Conditions for an energy difference from 2-RDM bounds: 8 electrons in 6 orbitals of difluorocarbene with its C–F3 bond stretched to 2.60 Å

Difluorocarbene (CF₂, SMILES F[C]F, with its heavy atoms numbered from the left), with its C–F3 bond stretched from 1.30 to 2.60 Å. It lies in the xy plane. We keep 8 electrons in 6 atom-centred combinations of RHF/6-31G* orbitals, and freeze the other 16. They are 1 = s(C), 2 = p(C→F3), 3 = p(F3→C), 4 = p(F3), 5 = pz(F3), 6 = pz(C).

H = Σ h_pq E_pq + ½ Σ (pq|rs)(E_pq E_rs − δ_qr E_ps), where E_pq = a_p†a_q + b_p†b_q, and a and b annihilate up and down electrons. Our bounds are for this finite model, defined by these rounded integrals, with h_pq = h_qp, (pq|rs) = (qp|rs) = (rs|pq) and all others zero. All energies are in millihartree.
h11 = −2768, h22 = −2470, h33 = −4585, h44 = −4602, h55 = −4603, h66 = −2360, h12 = −208, h13 = 18, h14 = 3, h23 = −18, h24 = −5, h34 = 10, h56 = 12
(11|11) = 662, (11|22) = 568, (11|33) = 217, (11|44) = 200, (11|55) = 200, (11|66) = 569, (22|22) = 591, (22|33) = 236, (22|44) = 215, (22|55) = 214, (22|66) = 533, (33|33) = 854, (33|44) = 781, (33|55) = 781, (33|66) = 210, (44|44) = 886, (44|55) = 799, (44|66) = 194, (55|55) = 887, (55|66) = 194, (66|66) = 592
(12|12) = 104, (13|13) = 1, (16|16) = 105, (23|23) = 4, (26|26) = 29, (34|34) = 44, (35|35) = 44, (45|45) = 44
(11|12) = −8, (11|13) = −5, (11|23) = −13, (11|24) = −1, (11|34) = −1, (11|56) = −2, (22|12) = 13, (22|14) = 1, (22|23) = −11, (22|56) = −2, (33|12) = 37, (33|13) = −8, (33|23) = −2, (33|24) = 1, (33|34) = −2, (33|56) = −3, (44|12) = 32, (44|13) = −8, (44|23) = −3, (44|24) = 2, (44|34) = −2, (44|56) = −3, (55|12) = 32, (55|13) = −8, (55|23) = −3, (55|24) = 2, (55|34) = −2, (55|56) = −4, (66|12) = 3, (66|13) = −1, (66|14) = 1, (66|23) = −13, (66|56) = −3
(12|13) = −3, (12|14) = −1, (12|23) = 6, (12|24) = 1, (12|56) = 1, (13|23) = 1, (14|34) = −1, (15|35) = −1, (16|25) = 1, (16|26) = 4, (16|35) = 2, (16|36) = 1, (16|46) = 1, (24|34) = −1, (25|35) = −1, (26|35) = 1, (26|36) = −1

Let Δ be the energy of the lowest triplet with 8 electrons less that of the lowest singlet with 8, which is a spin gap within these orbitals. The difference of two lower bounds only estimates Δ. A rigorous window takes each lower bound against the other state's upper bound, so its width is the sum of the two gaps. Which conditions narrow it? The variational 2-RDM (two-electron reduced density matrix) lower bound, or bootstrap, is a semidefinite program. Its unknowns are the one- and two-body moments (expectation values), and it minimizes ⟨H⟩ under conditions that the true state meets. The moments that it finds, the minimizer, need not be those of any state. They can be taken real, and averaged over spin rotations and the changes of orbitals' signs that leave H unchanged. For an open shell, averaging over rotations makes the program smaller but the bound weaker. We start with the sum rules ⟨N⟩ = 8, ⟨E_pq N⟩ = 8⟨E_pq⟩ and ⟨S²⟩ = 0 for the singlet, or ⟨N⟩ = 8, ⟨E_pq N⟩ = 8⟨E_pq⟩ and ⟨S²⟩ = 2 for the triplet, and with ⟨O†O⟩ ≥ 0 for every O that removes two electrons (the P condition), adds two (Q) or moves one (G). At each step we try further conditions, going on to larger ones, up to a limit, if none gains much. We shortlist them by their results, and from that list keep for both states the cheapest that narrows the window at least half as much as the best. Where a cost differs between the states we give the larger.

For orbital 1, say, α1 = a1†a1, β1 = b1†b1, α1′ = 1 − α1, n1 = E11, m1 = 2 − n1, q1 = n1 − 1, S1 is its spin, and z1, s1 and d1 project on zero, single and double occupation. Numbers are computed in floating point unless they are called proved. Proved bounds are rounded outwards. Unproved energies and gains can be off by 1 in their last digit, as we round them so that they add up. Working uses the printed numbers, an expectation value given without working uses the unrounded moments, and a 0 may be a small number rounded.

The upper bounds come from trial states. Their main configurations are given as the number of electrons in each orbital, with their weights rounded down.
With 8 electrons, the lowest singlet eigenvector is at −18333.760, with 211220 67.6%, 202220 25.2%, 202211 3.2%, 011222 1.4%, 121220 0.55%, 002222 0.53%.
With 8 electrons, the lowest triplet eigenvector is at −18295.196, with 202121 76.5%, 201221 17.8%, 022121 1.4%, 112121 1.4%, 211121 0.88%, 111221 0.66%.
They put Δ at 38.564.

Step 1. P, Q and G leave gaps of 1.958 and 8.571. So the difference of the two lower bounds has an error of −6.613, and the window on Δ has width 10.529.

We look at the singlet. We show a few of the moments, rounded, in units of 10⁻⁴. We mostly pick ones that differ a lot from the trial state's, or that a test below depends on.
moment | meaning | trial state | minimizer
n6 | electrons in pz(C) | 748 | 1080
z1 | s(C) empty | 253 | 294
S1·S3 | spin correlation of s(C) and p(F3→C) | −42 | −117
S2·S6 | spin correlation of p(C→F3) and pz(C) | 0 | −116
S5·S6 | spin correlation of pz(F3) and pz(C) | −254 | −389
E65 | an electron from pz(F3) to pz(C) | 1625 | 1985
E21² | a pair from s(C) to p(C→F3) | −744 | −996
Against the trial state, the minimizer changes the terms of H that move no electrons by +0.92. Among the others, it saves most on moving a pair from s(C) to p(C→F3) (−2.63).

To find the numbered tests, we scan thousands of simple inequalities at the minimizer, and pick a few that it breaks, favouring short ones with a large estimated gain.

(1) An odd number of electrons in p(F3→C) leaves a net spin. With Y = q3 and T = 2 S1 + S3, Y + 2Tz is odd, so its square is at least 1, and averaging over rotations gives 3Y² + 4T² ≥ 3.
⟨Y²⟩ = ⟨1 − s3⟩ = 10000 − 6819 = 3181
⟨T²⟩ = ⟨3 s1 + ¾ s3 + 4 S1·S3⟩ = 3(82) + ¾(6819) + 4(−117) ≈ 4892
⟨3Y² + 4T² − 3⟩ = 3(3181) + 4(4892) − 30000 = −889, which is impossible. The trial state gives 141.

We look at the triplet.
moment | meaning | trial state | minimizer
q4 | excess electrons in p(F3) | 1958 | 8975
s4 | p(F3) singly occupied | 8042 | 1025
n2q6 | electrons in p(C→F3) times excess electrons in pz(C) | −16 | −2788
S1·S6 | spin correlation of s(C) and pz(C) | 32 | 205
E61² | a pair from s(C) to pz(C) | −5 | −1647
Against the trial state, the minimizer changes the terms of H that move no electrons by +11.06. Among the others, it saves most on moving a pair from s(C) to pz(C) (−17.24).

Erdahl's T1 condition is ⟨O†O + OO†⟩ ≥ 0 for any sum O of products of three annihilators. The three-body terms cancel.
(2) This tests the spins and occupations of s(C), p(C→F3) and pz(C) with the T1 operators u = a1a2b6, v = a1b2a6 and w = b1a2a6, writing (u,v) for ⟨u†v + vu†⟩.
(u,u) = ⟨α1α2β6 + α1′α2′β6′⟩ = ⟨¼ m1 + ¼ n2 − ¼ m1n2 − ¼ m1q6 + ¼ n2q6 + ⅓ S1·S2 − ⅓ S1·S6 − ⅓ S2·S6⟩ = ¼(1281) + ¼(4171) − ¼(1845) − ¼(293) + ¼(−2788) + ⅓(29) − ⅓(205) − ⅓(288) ≈ −23.2, which is already impossible
(v,v) = ⟨α1β2α6 + α1′β2′α6′⟩ = ⟨¼ m1 + ¼ n2 − ¼ m1n2 − ¼ m1q6 + ¼ n2q6 − ⅓ S1·S2 + ⅓ S1·S6 − ⅓ S2·S6⟩ = ¼(1281) + ¼(4171) − ¼(1845) − ¼(293) + ¼(−2788) − ⅓(29) + ⅓(205) − ⅓(288) ≈ 94
(w,w) = ⟨β1α2α6 + β1′α2′α6′⟩ = ⟨¼ m1 + ¼ n2 − ¼ m1n2 − ¼ m1q6 + ¼ n2q6 − ⅓ S1·S2 − ⅓ S1·S6 + ⅓ S2·S6⟩ = ¼(1281) + ¼(4171) − ¼(1845) − ¼(293) + ¼(−2788) − ⅓(29) − ⅓(205) + ⅓(288) = 149.5
(u,v) = ⟨−a2†b6†b2a6⟩ = ⟨⅔ S2·S6⟩ = ⅔(288) = 192
(u,w) = ⟨−a1†b6†b1a6⟩ = ⟨⅔ S1·S6⟩ = ⅔(205) ≈ 137
(v,w) = ⟨−a1†b2†b1a2⟩ = ⟨⅔ S1·S2⟩ = ⅔(29) ≈ 19.3
For O = 2u − v − w, (O,O) = 4(−23.2) + 94 + 149.5 − 4(192) − 4(137) + 2(19.3) ≈ −1127, which is impossible. The trial state gives 177.

(3) The spin of pz(C) can couple to s(C) only while that holds one electron, and S1·S6 is −¾ in a singlet and ¼ in a triplet. So S1·S6 ≤ ¼ s1.
⟨¼ s1 − S1·S6⟩ = ¼(317) − 205 ≈ −126, which is impossible. The trial state gives 34. Mixing in 126/160 ≈ 79% of the trial state would repair it, so alone it can close at most that much of the gap.

T2 is like T1, but for products of a creator followed by two annihilators. T2′ extends T2 by letting each of its two squares add its own single annihilators, on any of the same orbitals, to O. Braces limit O to some orbitals. Three sets in braces give the orbitals for each of O's three factors. Doublet or quartet limits O to that spin. We can ask that a few orbitals have a positive reduced density matrix, with only the electron numbers and spins that the other orbitals can complete. Its higher moments are new unknowns, shared with any other condition on those orbitals.
A condition's cost is its number of Lagrange multipliers: one for an equation or inequality, and r(r + 1)/2 for each spin block with r rows, which makes 2034 for P, Q and G. Its gain is the rise in the bound when we add it and solve again.
To search for good orbitals for a type of condition, we estimate the gains of many choices for one state, solve with up to three of the most promising, and list the best for that state. Other candidates may just take the orbitals of a numbered test. In all we solve with 16 conditions, and list 10.
condition | cost | singlet's gain | triplet's gain | error | width
(1) alone | 1 | 0.235 | 0.000 | −6.848 | 10.294
(3) alone | 1 | 0.006 | 0.794 | −5.825 | 9.729
density matrix of {1,3} | 15 | 0.276 | 0.022 | −6.867 | 10.231
density matrix of {1,6} | 15 | 0.006 | 2.087 | −4.532 | 8.436
(3) for every choice of orbitals | 30 | 0.128 | 0.843 | −5.898 | 9.558
T1 on {1,2,6} | 37 | 0.570 | 3.738 | −3.445 | 6.221
T1 on {6}{1,2}{1,2,3} | 42 | 0.791 | 4.256 | −3.148 | 5.482
quartet T2 on {1,2,3} | 45 | 0.769 | 0.000 | −7.382 | 9.760
(2) for every choice of orbitals | 60 | 0.385 | 1.725 | −5.273 | 8.419
T2′ on {1}†{6}{1,2,3} | 111 | 0.011 | 1.469 | −5.155 | 9.049
We keep T1 on {1,2,6}, and the gaps become 1.388 and 4.833.

Step 2. The triplet has the larger gap.
moment | meaning | trial state | minimizer
q4 | excess electrons in p(F3) | 1958 | 8881
q6 | excess electrons in pz(C) | −14 | −3214
s4 | p(F3) singly occupied | 8042 | 1119
E61² | a pair from s(C) to pz(C) | −5 | −1303
E31q6 | an electron from s(C) to p(F3→C), times excess electrons in pz(C) | 0 | −739

The negative eigenvalues of the whole T1 matrix, over spin orbitals, add up to −772 in those units, with most weight on products of the orbitals 126 (39%), 166 (19%), 566 (12%) and 122 (9%). Those of T2 add up to −1414, led by 1†13 (22%), 1†16 (20%), 1†12 (15%) and 1†15 (6%).

(4) This tests the amplitude for moving an electron from s(C) to p(F3→C) with the T1 operators u = a1a6b6, v = a3a6b6 and w = a2a6b6.
(u,u) = ⟨α1α6β6 + α1′α6′β6′⟩ = ⟨½ + ½ q6 − ½ s6 − ½ m1q6⟩ = 73
(v,v) = ⟨α3α6β6 + α3′α6′β6′⟩ = ⟨½ + ½ q6 − ½ s6 − ½ m3q6⟩ = 1538
(w,w) = ⟨α2α6β6 + α2′α6′β6′⟩ = ⟨½ − ½ q6 − ½ s6 + ½ n2q6⟩ = 1708
(u,v) = ⟨−a3†a1 + a3†a1α6 + a3†a1β6⟩ = ⟨½ E31q6⟩ = −370
(u,w) = ⟨−a2†a1 + a2†a1α6 + a2†a1β6⟩ = ⟨½ E21q6⟩ = −213
(v,w) = ⟨−a2†a3 + a2†a3α6 + a2†a3β6⟩ = ⟨½ E23q6⟩ = −260
For O = 9u + 2v + w, (O,O) = 81(73) + 4(1538) + 1708 + 36(−370) + 18(−213) + 4(−260) = −4421, which is impossible. The trial state gives 88.

We solve with 11 conditions, and list 6.
condition | cost | singlet's gain | triplet's gain | error | width
(4) alone | 1 | 0.000 | 0.270 | −3.175 | 5.951
T1 on {6}{6}{1,2,3} | 6 | 0.000 | 0.300 | −3.145 | 5.921
quartet T2 on {1,2,3} | 45 | 0.399 | 0.009 | −3.835 | 5.813
T2 on {1,2}†{6}{1,3} | 46 | 0.000 | 0.179 | −3.266 | 6.042
density matrix of {1,2,3} | 91 | 0.509 | 2.249 | −1.705 | 3.463
T1 on {1,6}{2,6}{1,2,3} | 130 | 0.388 | 2.267 | −1.566 | 3.566
We keep the density matrix of {1,2,3}, and the gaps become 0.879 and 2.584.

Step 3. The triplet has the larger gap.
moment | meaning | trial state | minimizer
m5 | holes in pz(F3) | 17 | 1882
q4 | excess electrons in p(F3) | 1958 | 4885
q6 | excess electrons in pz(C) | −14 | −1289
m5q6 | holes in pz(F3) times excess electrons in pz(C) | −14 | 65
E61² | a pair from s(C) to pz(C) | −5 | −468

(5) X = m5 − q6, or 3 less the electrons in pz(F3) and pz(C), takes integer values, so X² ≥ X.
⟨X⟩ = ⟨m5 − q6⟩ = 1882 − (−1289) = 3171
⟨X²⟩ = ⟨1 + m5 + 2 z5 − s6 − 2 m5q6⟩ = 10000 + 1882 + 2(0) − 8680 − 2(65) = 3072
⟨½X(X − 1)⟩ = ½(3072) − ½(3171) = −49.5, which is impossible. The trial state gives 15.8. So alone it can close at most 49.5/65.3 ≈ 76% of the gap.

We solve with 15 conditions, and list 7.
condition | cost | singlet's gain | triplet's gain | error | width
(5) alone | 1 | 0.000 | 0.013 | −1.692 | 3.450
(5) for every choice of orbitals | 15 | 0.000 | 0.013 | −1.692 | 3.450
T2′ on {4}†{1}{2} | 37 | 0.000 | 0.009 | −1.696 | 3.454
quartet T2 on {1,3,6} | 45 | 0.034 | 0.000 | −1.739 | 3.429
density matrix of {1,2,6} | 91 | 0.683 | 1.231 | −1.157 | 1.549
T1 on {1,2}{1,2,6}{2,3,6} | 146 | 0.050 | 1.158 | −0.597 | 2.255
T2 on {3,4}†{1,2}{1,2,3} | 157 | 0.000 | 0.033 | −1.672 | 3.430
We keep the density matrix of {1,2,6}, and the gaps become 0.196 and 1.353.

Step 4. The triplet has the larger gap.
moment | meaning | trial state | minimizer
m5 | holes in pz(F3) | 17 | 1815
q4 | excess electrons in p(F3) | 1958 | 4129
m3q4 | holes in p(F3→C) times excess electrons in p(F3) | 1902 | 2273
n2q6 | electrons in p(C→F3) times excess electrons in pz(C) | −16 | −316
E23 | an electron from p(F3→C) to p(C→F3) | 1378 | 1478

(6) An odd number of electrons in s(C), p(C→F3) and p(F3) leaves a net spin. With Y = m1 − n2 + 2 m3 − q4 and T = S1 + S2 − S4, Y + 2Tz is odd, so 3Y² + 4T² ≥ 3.
⟨Y²⟩ = ⟨1 + m1 + n2 + 4 m3 + 2 z1 + 2 d2 + 8 z3 − s4 − 2 m1n2 + 4 m1m3 − 2 m1q4 − 4 n2m3 + 2 n2q4 − 4 m3q4⟩ = 3747
⟨T²⟩ = ⟨¾ s1 + ¾ s2 + ¾ s4 + 2 S1·S2 − 2 S1·S4 − 2 S2·S4⟩ = 4533
⟨3Y² + 4T² − 3⟩ = 3(3747) + 4(4533) − 30000 = −627, which is impossible. The trial state gives 975. So alone it can close at most 627/1602 ≈ 39% of the gap.

(7) This tests the amplitude for moving an electron from p(F3→C) to p(C→F3) with the T1 operators u = a1a2b6, v = a1a3b6 and w = a1b3a6.
(u,u) = ⟨α1α2β6 + α1′α2′β6′⟩ = ⟨¼ m1 + ¼ n2 − ¼ m1n2 − ¼ m1q6 + ¼ n2q6 + ⅓ S1·S2 − ⅓ S1·S6 − ⅓ S2·S6⟩ = 32
(v,v) = ⟨α1α3β6 + α1′α3′β6′⟩ = ⟨½ − ¼ m1 − ¼ m3 + ½ q6 + ¼ m1m3 − ¼ m1q6 − ¼ m3q6 + ⅓ S1·S3 − ⅓ S1·S6 − ⅓ S3·S6⟩ = 4023
(w,w) = ⟨α1β3α6 + α1′β3′α6′⟩ = ⟨½ − ¼ m1 − ¼ m3 + ½ q6 + ¼ m1m3 − ¼ m1q6 − ¼ m3q6 − ⅓ S1·S3 + ⅓ S1·S6 − ⅓ S3·S6⟩ = 4035
(u,v) = ⟨−a2†a3α1′ + a2†a3β6⟩ = ⟨⅓ E23 − ⅙ E23m1 + ⅓ E23q6 − ⅙ E21E13 + ⅙ E63E26⟩ = 432
(u,w) = ⟨−a2†b6†b3a6⟩ = ⟨−⅙ E23 − ⅙ E23q6 − ⅓ E63E26⟩ = −230
(v,w) = ⟨−a3†b6†b3a6⟩ = ⟨⅔ S3·S6⟩ = 333
For O = 20u − 2v + w, (O,O) = 400(32) + 4(4023) + 4035 − 80(432) + 40(−230) − 4(333) = −12165, which is impossible. The trial state gives 9922. So alone it can close at most 12165/22087 ≈ 55% of the gap.

We solve with 30 conditions, and list 10. From a long list like this one we also drop some at random, but never the best of all for that state.
condition | cost | singlet's gain | triplet's gain | error | width
(6) alone | 1 | 0.000 | 0.007 | −1.150 | 1.542
(7) alone | 1 | 0.000 | 0.085 | −1.072 | 1.464
(7) with any coefficients | 6 | 0.001 | 0.089 | −1.069 | 1.459
T2′ on {3,4}†{2}{1,3} | 146 | 0.000 | 0.024 | −1.133 | 1.525
T1 on {1,2,3,6} | 220 | 0.012 | 0.317 | −0.852 | 1.220
quartet T2 on {1,2,3,4} | 300 | 0.013 | 0.037 | −1.133 | 1.499
density matrix of {1,2,4,5} | 507 | 0.011 | 0.350 | −0.818 | 1.188
T1 on {1,2,3,5,6} | 875 | 0.059 | 0.360 | −0.856 | 1.130
all of T1 | 2695 | 0.067 | 0.400 | −0.824 | 1.082
T2 on {1,2,3,4,5}†{1,2,6}{1,3,5,6} | 6085 | 0.040 | 0.582 | −0.615 | 0.927
We keep T1 on {1,2,3,6}, and the gaps become 0.184 and 1.036.

For comparison, P, Q and G would leave 0.614 and 1.730 with all of T1 at a cost of 2695, or 0.005 and 2.768 with all of T2′ at a cost of 30201.

For the member of the multiplet with Sz = S, which S₊ annihilates, instead of the average over rotations, P, Q and G alone would cost 5772 and leave an energy gap of 0.061 for the triplet.

For the conditions that we kept, the Lagrange multipliers write H as a constant plus terms with nonnegative expectation values (a sum-of-squares certificate, too long to print). Rounding them and the trial states, checking in exact arithmetic and rounding the result outwards proves −18333.944 ≤ E(singlet) ≤ −18333.759 and −18296.232 ≤ E(triplet) ≤ −18295.195.
So 37.527 ≤ Δ ≤ 38.749.